Ising frustrated two-leg ladder, with J₁, J₂, J₃, J₄, J₅ and h

Each cell of an infinite frustrated two-leg ladder has spins a and b, each ±1. A prime marks a spin of the previous cell, and a double prime one of the cell before that. The energy is the sum over cells of w = J₁ab + J₂(aa′ + bb′) + J₃(ab′ + ba′) + J₄(ab″ + ba″) + J₅(aba′ + abb′ + aa′b′ + ba′b′) − h(a + b). Bound the least energy per cell, E₀, over all sequences, for (J₁, J₂, J₃, J₄, J₅, h) = (−2, 1, 1, 2, 1, 2), (2, 1, 1, −2, −1, 1) and (6, 6, 6, 3, −1, 22).

Write a cell (a, b) as U = ++, X = +−, Y = −+ or D = −−. A sequence is a walk v → v′ on 16 states, the last two cells, and w(x) is the cost of appending x. For any function u, u(v′) − u(v) telescopes, so E₀ ≥ min [w + u(v′) − u(v)] over all steps. Any cycle's mean cost is an upper bound, and the best u reaches the minimum mean cycle.

For (−2, 1, 1, 2, 1, 2), no step is cheaper than appending U to DD, so E₀ ≥ −2 − 2 − 2 − 4 − 4 = −14. Let fₖ(v) = min [w + fₖ₋₁(v′)], with f₀ = 0, be the least cost of k steps from v.

v | w(U) | w(X) | w(Y) | w(D) | f₁ | f₂ | f₃ | f₄
UU | 6 | 0 | 0 | −6 | −6 | −12 | −22 | −24
UX | −4 | 2 | 2 | 0 | −4 | −10 | −12 | −22
UY | −4 | 2 | 2 | 0 | −4 | −10 | −12 | −22
UD | −6 | 4 | 4 | −2 | −6 | −16 | −18 | −24
XU | 2 | −4 | 4 | −2 | −4 | −8 | −18 | −20
XX | −8 | −2 | 6 | 4 | −8 | −12 | −16 | −26
XY | −8 | −2 | 6 | 4 | −8 | −12 | −16 | −26
XD | −10 | 0 | 8 | 2 | −10 | −12 | −18 | −24
YU | 2 | 4 | −4 | −2 | −4 | −8 | −18 | −20
YX | −8 | 6 | −2 | 4 | −8 | −12 | −16 | −26
YY | −8 | 6 | −2 | 4 | −8 | −12 | −16 | −26
YD | −10 | 8 | 0 | 2 | −10 | −12 | −18 | −24
DU | −2 | 0 | 0 | 2 | −2 | −8 | −14 | −24
DX | −12 | 2 | 2 | 8 | −12 | −16 | −20 | −30
DY | −12 | 2 | 2 | 8 | −12 | −16 | −20 | −30
DD | −14 | 4 | 4 | 6 | −14 | −16 | −22 | −28

Cutting the walk into free pieces of k steps gives E₀ ≥ min fₖ/k = −14, −8, −22/3, −15/2. Karp's algorithm finds the cycle (UUDD), which gives E₀ ≤ −6, leaving gaps of 57%, 14%, 9.5%, 11%. Gaps are relative to the full range of the energy per cell, from the minimum to the maximum mean cycle, 14. Take u = min [fₖ + 6k] over k = 0 to 4. Then no excess Δ = w + u(v′) − u(v) + 6 is negative:

v | u | Δ(U) | Δ(X) | Δ(Y) | Δ(D)
UU | −4 | 12 | 10 | 10 | 0
UX | 0 | 2 | 6 | 6 | 2
UY | 0 | 2 | 6 | 6 | 2
UD | −4 | 4 | 8 | 8 | 0
XU | 0 | 4 | 2 | 10 | 0
XX | −2 | 0 | 4 | 12 | 8
XY | −2 | 0 | 4 | 12 | 8
XD | −4 | 0 | 4 | 12 | 4
YU | 0 | 4 | 10 | 2 | 0
YX | −2 | 0 | 12 | 4 | 8
YY | −2 | 0 | 12 | 4 | 8
YD | −4 | 0 | 12 | 4 | 4
DU | 0 | 0 | 6 | 6 | 4
DX | −6 | 0 | 12 | 12 | 16
DY | −6 | 0 | 12 | 12 | 16
DD | −8 | 0 | 12 | 12 | 12

Δ vanishes along DD → DU → UU → UD → DD, which repeats (UUDD), so E₀ = J₁ − 2J₄ = −6. No other cycle ties. A cheapest fault, …(UUDD) UDD (UUDD)…, pays 4 on DU → UD. Now vary J₅ alone. As E₀ is concave, certificates at the crossings and limits (not shown) prove the whole table.

a ground state | E₀ | range
(U) | 2 + 4J₅ | J₅ ≤ −3
(UUD) | (4J₅ − 18)/3 | −3 ≤ J₅ ≤ 0
(UUDD) | −6 | 0 ≤ J₅ ≤ 2
(UX) | −2 − 2J₅ | 2 ≤ J₅ ≤ 6
(D) | 10 − 4J₅ | J₅ ≥ 6

For (2, 1, 1, −2, −1, 1), no step is cheaper than appending U to UD, so E₀ ≥ 2 − 2 − 2 − 4 − 2 = −8.

v | w(U) | w(X) | w(Y) | w(D) | f₁ | f₂ | f₃ | f₄
UU | −4 | 0 | 0 | 4 | −4 | −8 | −12 | −16
UX | −2 | −2 | −2 | 6 | −2 | −8 | −14 | −20
UY | −2 | −2 | −2 | 6 | −2 | −8 | −14 | −20
UD | −8 | −4 | −4 | 16 | −8 | −12 | −20 | −24
XU | 0 | 4 | −4 | 0 | −4 | −8 | −12 | −20
XX | 2 | 2 | −6 | 2 | −6 | −12 | −18 | −24
XY | 2 | 2 | −6 | 2 | −6 | −12 | −18 | −24
XD | −4 | 0 | −8 | 12 | −8 | −10 | −18 | −22
YU | 0 | −4 | 4 | 0 | −4 | −8 | −12 | −20
YX | 2 | −6 | 2 | 2 | −6 | −12 | −18 | −24
YY | 2 | −6 | 2 | 2 | −6 | −12 | −18 | −24
YD | −4 | −8 | 0 | 12 | −8 | −10 | −18 | −22
DU | 4 | 0 | 0 | −4 | −4 | −12 | −16 | −24
DX | 6 | −2 | −2 | −2 | −2 | −10 | −14 | −20
DY | 6 | −2 | −2 | −2 | −2 | −10 | −14 | −20
DD | 0 | −4 | −4 | 8 | −4 | −6 | −14 | −18

So E₀ ≥ min fₖ/k = −8, −6, −20/3, −6. Karp's algorithm finds the cycle (UD), which gives E₀ ≤ −6, leaving gaps of 14%, 0, 4.8%, 0. Gaps are relative to the full range, 14. Take u = min [fₖ + 6k] over k = 0 to 4. Then no excess Δ = w + u(v′) − u(v) + 6 is negative:

v | u | Δ(U) | Δ(X) | Δ(Y) | Δ(D)
UU | 0 | 2 | 6 | 6 | 8
UX | 0 | 4 | 4 | 4 | 10
UY | 0 | 4 | 4 | 4 | 10
UD | −2 | 0 | 4 | 4 | 24
XU | 0 | 6 | 10 | 2 | 4
XX | 0 | 8 | 8 | 0 | 6
XY | 0 | 8 | 8 | 0 | 6
XD | −2 | 4 | 8 | 0 | 20
YU | 0 | 6 | 2 | 10 | 4
YX | 0 | 8 | 0 | 8 | 6
YY | 0 | 8 | 0 | 8 | 6
YD | −2 | 4 | 0 | 8 | 20
DU | 0 | 10 | 6 | 6 | 0
DX | 0 | 12 | 4 | 4 | 2
DY | 0 | 12 | 4 | 4 | 2
DD | 0 | 6 | 2 | 2 | 14

Δ vanishes along UD → DU → UD, which repeats (UD), so E₀ = J₁ − 2J₂ − 2J₃ + 2J₄ = −6. The only other such cycle, (XXYY), shares no state with it, so there is no residual entropy. Now vary J₅ alone.

a ground state | E₀ | range
(U) | 4J₅ | J₅ ≤ −3/2
(UD) | −6 | −3/2 ≤ J₅ ≤ 1/2
(UXUY) | −5 − 2J₅ | 1/2 ≤ J₅ ≤ 9/2
(D) | 4 − 4J₅ | J₅ ≥ 9/2

For (6, 6, 6, 3, −1, 22), no step is cheaper than appending U to DD, so E₀ ≥ 6 − 12 − 12 − 6 − 44 = −68.

v | w(U) | w(X) | w(Y) | w(D) | f₁ | f₂ | f₃ | f₄
UU | −12 | −4 | −4 | 20 | −12 | −36 | −60 | −74
UX | −30 | −6 | −6 | 42 | −30 | −48 | −70 | −88
UY | −30 | −6 | −6 | 42 | −30 | −48 | −70 | −88
UD | −56 | −8 | −8 | 72 | −56 | −80 | −92 | −116
XU | −18 | −10 | 2 | 26 | −18 | −40 | −58 | −80
XX | −36 | −12 | 0 | 48 | −36 | −54 | −76 | −94
XY | −36 | −12 | 0 | 48 | −36 | −54 | −76 | −94
XD | −62 | −14 | −2 | 78 | −62 | −86 | −98 | −122
YU | −18 | 2 | −10 | 26 | −18 | −40 | −58 | −80
YX | −36 | 0 | −12 | 48 | −36 | −54 | −76 | −94
YY | −36 | 0 | −12 | 48 | −36 | −54 | −76 | −94
YD | −62 | −2 | −14 | 78 | −62 | −86 | −98 | −122
DU | −24 | −4 | −4 | 32 | −24 | −36 | −60 | −84
DX | −42 | −6 | −6 | 54 | −42 | −60 | −82 | −100
DY | −42 | −6 | −6 | 54 | −42 | −60 | −82 | −100
DD | −68 | −8 | −8 | 84 | −68 | −92 | −104 | −128

So E₀ ≥ min fₖ/k = −68, −46, −104/3, −32. Karp's algorithm finds the cycle (UX), which gives E₀ ≤ −20, leaving gaps of 46%, 25%, 14%, 12%. Gaps are relative to the full range, 104. Take u = min [fₖ + 20k] over k = 0 to 4. Then no excess Δ = w + u(v′) − u(v) + 20 is negative:

v | u | Δ(U) | Δ(X) | Δ(Y) | Δ(D)
UU | 0 | 8 | 6 | 6 | 0
UX | −10 | 0 | 8 | 8 | 26
UY | −10 | 0 | 8 | 8 | 26
UD | −40 | 0 | 30 | 30 | 80
XU | 0 | 2 | 0 | 12 | 6
XX | −16 | 0 | 8 | 20 | 38
XY | −16 | 0 | 8 | 20 | 38
XD | −46 | 0 | 30 | 42 | 92
YU | 0 | 2 | 12 | 0 | 6
YX | −16 | 0 | 20 | 8 | 38
YY | −16 | 0 | 20 | 8 | 38
YD | −46 | 0 | 42 | 30 | 92
DU | −4 | 0 | 10 | 10 | 16
DX | −22 | 0 | 20 | 20 | 50
DY | −22 | 0 | 20 | 20 | 50
DD | −52 | 0 | 42 | 42 | 104

Δ vanishes along UX → XU → UX, which repeats (UX), so E₀ = −2J₅ − h = −20. The only other such cycles, (UY) and (UUD), share no state with it or each other, so there is no residual entropy. Now vary h ≥ 0 alone.

a ground state | E₀ | range
(X) | −12 | 0 ≤ h ≤ 10
(UUD) | (−16 − 2h)/3 | 10 ≤ h ≤ 22
(UX) | 2 − h | 22 ≤ h ≤ 30
(U) | 32 − 2h | h ≥ 30